Can HeH₅⁶⁺ as a pentagonal pyramid hold together at any size?

Nuclei 1–5 (charge 1) are at height z = 0, 0.85a from the z axis, at azimuths 0°, 72°, …, 288°; nucleus 6 (charge 2) is at (0,0,0.8a). They are held fixed. An electron in ℝ³, at distances r₁, …, r₆ from them, has H = −½Δ − 1/r₁ − … − 1/r₅ − 2/r₆ in atomic units. Does its ground energy E(a), plus the nuclear repulsion, ever fall below He⁺'s −2? If the charges are multiplied by t, below which t* does some size fall under the scaled atom's −2t²?

Bounds are rounded outwards (lower ones down, upper ones up), with coefficients of −1/a² rounded up and sizes after "up to" rounded down. The gap comes from the printed bounds.

The point group C₅v makes the sites within {1–5} equivalent. The repulsion is u/a with u = 5/0.999 + 10/1.17 + 5/1.62, which with exact distances is between 16.6 and 16.7. So HeH₅⁶⁺ can be bound only where B = a(−2 − E) exceeds u.

Large a. For any vector field F, ‖∇ψ + Fψ‖² ≥ 0 shows that E is above the least value of W = potential + ½div F − ½F². Take F radial, of size Z(1 − r²/(0.49a)²), within 0.49a of each nucleus Z, and zero elsewhere. There the other charges Z′, at distances xa, attract by at most Φ/a + Gr/a², with Φ = Σ Z′/x and G = Σ Z′/(x(x − 0.49)). So W ≥ −Z²/2 − Φ/a − Gr/a² + (Z²r²/2 − 2Zr)/(0.49a)². Minimizing over r leaves −Z²/2 − Φ/a − (2 + 0.2401G/Z)²/(0.4802a²). Outside, W is harmonic, and it jumps up on leaving a sphere, so it is no lower. With exact distances and Φ and G rounded up, E is above the least of these:
site 1: Φ = 2/0.999 + 2/1.17 + 2/1.62 ≈ 4.96 and G = 2/(0.999×0.509) + 2/(1.17×0.677) + 2/(1.62×1.13) ≈ 7.56, giving −0.5 − 4.96/a − 30.4/a²;
site 6: Φ = 5/1.17 ≈ 4.29 and G = 5/(1.17×0.677) ≈ 6.33, giving −2 − 4.29/a − 15.9/a².

Small a. E rises with a (Lieb–Simon) from the united atom's −24.5, so B ≤ u up to a = 16.6/22.5 ≥ 0.73. Birman–Schwinger floors carry that on. They keep 2 shells of Sturmians a site, and overstate the attraction by giving all later shells the next one's strength, 1/3:
E(0.73) ≥ −8.46 covers a ≤ 16.6/6.46, so up to 2.5.
From 2.5 on, the large-a formula gives B ≤ 13.4 ≤ 16.6. So no size of this HeH₅⁶⁺ is bound. With 1 shell the steps only get to 2. It takes one step with 2 shells (9 ms) and one step with 3 shells (10 ms).

Charges times t, at size a/t, have t² times the energy and t³ times the repulsion, so t* = sup B/u. (Below it the cluster beats one atom and bare nuclei, though it may still break up in other ways.) The floors below use 16 shells, or where starred Neumann bracketing with a sphere around each nucleus. Between rows E rises, and a²E lies above its chord, being a minimum of functions linear in a. That gives a ceiling on B throughout the stretch from the row before. The last column, from Gaussians, is uncertified.
a | E ≥ | B ≤ | B ≤, throughout | B ≈
0.25 | −15.07 | 3.27 | 3.77 | 3.27
0.5 | −10.43 | 4.22 | 4.22 | 4.21
0.75 | −8.053 | 4.54 | 4.54 | 4.54
1 | −6.624 | 4.63 | 4.64 | 4.62
1.25 | −5.682 | 4.61 | 4.65 | 4.60
1.5 | −5.028 | 4.55 | 4.61 | 4.54
2 | −4.216 | 4.44 | 4.57 | 4.41
2.5 | −3.756 | 4.39 | 4.47 | 4.35
3 | −3.464 | 4.40 | 4.44 | 4.32
4 | −3.118 | 4.48 | 4.59 | 4.30
5 | −2.926 | 4.63 | 4.69 | 4.29
6 | −2.809 | 4.86 | 4.88 | 4.29
7.5 | −2.709 | 5.32 | 5.35 | 4.29
10 | −2.574* | 5.74 | 5.94 | 4.28
Beyond 10, the large-a formula gives B ≤ 5.88. At a = 1 a Sturmian trial function has E ≤ −6.619, so B reaches 4.61. The ceiling 5.94 comes from 7.5 ≤ a ≤ 10, where B is really about 4.28, so most of the slack there is in the floors. So 4.61/16.7 ≤ t* ≤ 5.94/16.6, or t* is in [0.276, 0.358], a gap of 30% of the lower end.